A one-dimensional cluster A₂BC with contact forces

The real line holds two bosons A of mass 4, one particle B of mass 1 and a fixed centre C. H = Σpᵢ²/2mᵢ + Σgᵢⱼδ(xᵢ − xⱼ) over six pairs (ħ = 1), where g(AA) = 2, g(AB) = −1, g(AC) = −2 and g(BC) = −1. Is A₂BC stable, and where is the bottom E of its spectrum?

Decimal bounds, including those on the margin of stability, are rounded outwards (lower ones down, upper ones up). Percentages come from the printed bounds.

A pair of reduced mass μ has the cusp exp(−κ|x|), with κ = −μg: κ(AA) = −2 × 2 = −4, κ(AB) = 1 × 4/5 = 4/5, κ(AC) = 2 × 4 = 8 and κ(BC) = 1 × 1 = 1. So AB is bound at −½ × 4/5 × 1 = −2/5, AC is bound at −½ × 8 × 2 = −8 and BC is bound at −½ × 1 × 1 = −1/2.

Share each particle's kinetic energy equally among its attractive pairs (two for A, three for B), which then have reduced masses μ(AB) = 24/11, μ(AC) = 8 and μ(BC) = 3. Dropping the AA repulsion leaves E ≥ −Σμg²/2 = −785/22 ≥ −35.6819.

Barta: E is at least the least Hψ/ψ of any positive ψ. The product ψ of the six cusps cancels every δ, and decays in each gap at the rate a = Σκ of the pairs spanning it. With vᵢ = −∂ᵢ ln ψ/mᵢ, the six orderings up to reflection have
ordering | a | v | Hψ/ψ = −Σ½mv² | probability
AABC | 24/5, 88/5, 17 | −6/5, −16/5, 3/5, 0 | −72/25 − 512/25 − 9/50 = −1177/50 | 0.0214
AACB | 24/5, 88/5, 13/5 | −6/5, −16/5, 0, 13/5 | −72/25 − 512/25 − 169/50 = −1337/50 | 0.1398
ABAC | 24/5, 29/5, 17 | −6/5, −1, −14/5, 0 | −72/25 − 1/2 − 392/25 = −953/50 | 0.0649
ABCA | 24/5, 29/5, 24/5 | −6/5, −1, 0, 6/5 | −72/25 − 1/2 − 72/25 = −313/50 | 0.2298
ACAB | 24/5, 29/5, 13/5 | −6/5, 0, 4/5, 13/5 | −72/25 − 32/25 − 169/50 = −377/50 | 0.4243
BAAC | 13/5, 29/5, 17 | −13/5, −4/5, −14/5, 0 | −169/50 − 32/25 − 392/25 = −1017/50 | 0.1198
The least value, in AACB, proves E ≥ −1337/50 = −26.7400. The probabilities go as 1/Πa, and averaging with their unrounded values gives E ≤ −12.5535.

The v need not be a gradient. Squaring ∂ᵢ + mᵢvᵢ proves E ≥ −max Σ½mv² whenever the separation speeds of two neighbours, before and after their exchange, add up to at least −2g: −4 for AA, 2 for AB, 4 for AC and 2 for BC. The centre C keeps v = 0. The optimum rounds to this, with v reversed and negated in mirror images.
ordering | v | Σ½mv²
AABC | −0.6, −2.6, −0.08, 0 | 14.2432
AACB | −0.44, −2.44, 0, 1.92 | 14.1376
ABAC | −1.51, −1.54, −2.06, 0 | 14.2332
ABCA | −1.75, −1, 0, 1.94 | 14.1522
ACAB | −1.65, 0, 1.56, 2.81 | 14.26025
BAAC | −2.38, −0.35, −2.35, 0 | 14.1222
In ACAB, for instance, AC has 1.65 + 2.35 = 4 with CAAB, CA has 1.56 + 2.44 = 4 with AACB and AB has 1.25 + 0.75 = 2 with ACBA. Hence E ≥ −14.26025.

For an upper bound, let the rate in a gap depend freely on the two groups that it separates: a = 5.9 for A–ABC, 2.5 for B–A₂C, 16.2 for C–A₂B, 16.1 for A₂–BC and 7.1 for AB–AC.
ordering | probability, rounded to sum to 1 | v | Σ½mv² | contacts Σga
AABC | 0.0278 | −1.475, −2.55, −0.1, 0 | 17.36 | 11.8 − 16.1 − 16.2 = −20.5
AACB | 0.1799 | −1.475, −2.55, 0, 2.5 | 20.48 | 11.8 − 32.2 − 2.5 = −22.9
ABAC | 0.0629 | −1.475, −1.2, −2.275, 0 | 15.42 | −5.9 − 7.1 − 32.4 = −45.4
ABCA | 0.1729 | −1.475, −1.2, 0, 1.475 | 9.423 | −5.9 − 7.1 − 11.8 = −24.8
ACAB | 0.4079 | −1.475, 0, 1.15, 2.5 | 10.12 | −11.8 − 14.2 − 2.5 = −28.5
BAAC | 0.1486 | −2.5, −1.15, −2.275, 0 | 16.12 | −2.5 + 14.2 − 32.4 = −20.7
The unrounded entries give E ≤ −13.2454, and sums of 3, 8 and 24 such functions, with identical particles told apart and then symmetrized, give −13.3595, −13.5186 and −13.5566 (1.4 s).

Against E ≤ −13.5566, relative gaps are 163% for shared kinetic energy, 97% for Barta and 4.7% for the unrounded v, whose bound is −14.1884 (20 ms). Dropping the AA repulsion lowers that to −19.562. Uncertified, the optimum's multipliers (and the trial state) give probability 0.334 (0.384) to ACAB, 0.261 (0.207) to AACB and 0.134 (0.158) to ABCA, the trial state's three likeliest orderings, while ⟨δ⟩ is 1.19 (1.98) for AA, 1.83 (1.83) for AB, 6.25 (6.32) for AC and 2.07 (2.10) for BC.

The same bound on the fragments gives thresholds of at least −11.1112 for B + A₂C, at least −9.7788 for A + ABC, −42/5 for AB + AC, at least −0.9236 for C + A₂B and −1/2 for A₂ + BC. So A₂BC is stable, by at least 2.4454, or about 18% of |E|.